Three strictly correlated electrons in a dot of 15 squares

In the continuous plane, the density ρ is constant on unit squares, listed with their lowest corners: A (1,0) 0.1, B (2,0) 0.15, C (4,0) 0.1, D (5,0) 0.05, E (0,1) 0.1, F (1,1) 0.15, G (2,1) 0.25, H (3,1) 0.45, J (0,2) 0.15, K (2,2) 0.25, L (3,2) 0.25, M (2,3) 0.35, P (3,3) 0.25, Q (2,4) 0.2, R (3,4) 0.2. Pairs at distance d repel with w = 1/d. V is the least mean repulsion of any plan, a joint distribution of the 3 positions with density ρ.

Bounds on V are rounded outwards (lower ones down, upper ones up). Gaps come from the printed numbers.

With ∫rρ = (8.25, 7.15) and ∫r²ρ = 48.00, the mean d² of a pair is at most about (48.00 − 119.19/3) = 8.27, which would need a fixed centre of mass. As w is falling and convex in d², V ≥ 1.043.

A plan on cell centres becomes a continuous one, with the same distances, when all particles slide together across their cells. This one gives V ≤ 1.270:
probability | cells | d² | repulsion, rounded
0.05 | AHM | 5, 10, 5 | 0.4472 + 0.3162 + 0.4472 = 1.2106
0.05 | ALM | 8, 10, 2 | 0.3536 + 0.3162 + 0.7071 = 1.3769
0.05 | BKP | 4, 10, 2 | 0.5000 + 0.3162 + 0.7071 = 1.5233
0.1 | BKR | 4, 17, 5 | 0.5000 + 0.2425 + 0.4472 = 1.1897
0.1 | CGM | 5, 13, 4 | 0.4472 + 0.2774 + 0.5000 = 1.2246
0.05 | DGM | 10, 18, 4 | 0.3162 + 0.2357 + 0.5000 = 1.0519
0.1 | EHM | 9, 8, 5 | 0.3333 + 0.3536 + 0.4472 = 1.1341
0.05 | FHP | 4, 8, 4 | 0.5000 + 0.3536 + 0.5000 = 1.3536
0.1 | FLQ | 5, 10, 5 | 0.4472 + 0.3162 + 0.4472 = 1.2106
0.1 | GLQ | 2, 9, 5 | 0.7071 + 0.3333 + 0.4472 = 1.4876
0.15 | HJP | 10, 4, 10 | 0.3162 + 0.5000 + 0.3162 = 1.1324
0.1 | HKR | 2, 9, 5 | 0.7071 + 0.3333 + 0.4472 = 1.4876

For a lower bound, take any plan and round each coordinate up or down at random, independently and without bias, to a mesh of spacing h. That adds a variance of h²/6 on average, so if w″ ≤ κ the repulsion rises by at most κh²/6 for each pair and axis, or κh² in all. Lowering 1/d to (3c² − d²)/(2c³) for d < c makes κ = 2/c³. Whatever the plan, each cell's weight goes equally to its corners, giving node occupations m. So for any potential u on the nodes, the rounded plan costs at least the mesh bound, Σmu + min(repulsion − Σu), minimized over all their configurations. For h = 1 and c = 2.6, with an optimal u rounded:
y = 0, x = 1, 2, 3, 4, 5, 6: m = 0.025, 0.0625, 0.0375, 0.025, 0.0375, 0.0125; u = 0.117, 0.195, 0.217, 0.169, 0.089, 0
y = 1, x = 0, 1, 2, 3, 4, 5, 6: m = 0.025, 0.0875, 0.1625, 0.2125, 0.1375, 0.0375, 0.0125; u = 0.117, 0.259, 0.397, 0.432, 0.338, 0.2, 0.061
y = 2, x = 0, 1, 2, 3, 4: m = 0.0625, 0.1, 0.1625, 0.3, 0.175; u = 0.165, 0.318, 0.499, 0.544, 0.44
y = 3, x = 0, 1, 2, 3, 4: m = 0.0375, 0.0375, 0.15, 0.275, 0.125; u = 0.143, 0.295, 0.492, 0.534, 0.44
y = 4, x = 2, 3, 4: m = 0.1375, 0.25, 0.1125; u = 0.339, 0.383, 0.312
y = 5, x = 2, 3, 4: m = 0.05, 0.1, 0.05; u = 0.174, 0.208, 0.152
Rounded down, Σmu is 1.1374 and the minimum is −0.0545, with particles at (2, 1), (4, 2) and (2, 4).

Finer meshes, with upper bounds from sliding plans across cells of side h (the best of which stands for V in gap/V), give
h | nodes | c | mesh bound | κh², rounded up | V ≥ | V ≤ | gap/V | time
1 | 29 | 2.6 | 1.082 | 0.114 | 0.968 | 1.270 | 25% | 0.02 s
1/2 | 87 | 2.2 | 1.154 | 0.047 | 1.107 | 1.211 | 8.7% | 0.09 s
1/3 | 175 | 2.1 | 1.169 | 0.024 | 1.145 | 1.201 | 4.7% | 0.4 s
1/4 | 293 | 2.1 | 1.172 | 0.014 | 1.158 | 1.197 | 3.3% | 2 s

Averages over the finest plan (uncertified):
one electron in | the others' centre | nearest neighbour
A, around (1.5, 0.5) | (3.0, 2.8) | 2.6
B, around (2.5, 0.5) | (3.0, 3.4) | 2.3
C, around (4.5, 0.5) | (2.7, 2.9) | 2.6
D, around (5.5, 0.5) | (2.6, 2.6) | 3.3
E, around (0.5, 1.5) | (3.2, 2.5) | 2.8
F, around (1.5, 1.5) | (3.3, 2.9) | 2.2
G, around (2.5, 1.5) | (3.1, 2.9) | 2.0
H, around (3.5, 1.5) | (2.2, 2.8) | 2.0
J, around (0.5, 2.5) | (3.3, 2.4) | 2.7
K, around (2.5, 2.5) | (3.3, 2.5) | 2.1
L, around (3.5, 2.5) | (2.2, 2.5) | 2.0
M, around (2.5, 3.5) | (2.7, 1.5) | 2.0
P, around (3.5, 3.5) | (2.3, 1.8) | 2.0
Q, around (2.5, 4.5) | (2.9, 1.7) | 2.3
R, around (3.5, 4.5) | (2.7, 1.7) | 2.3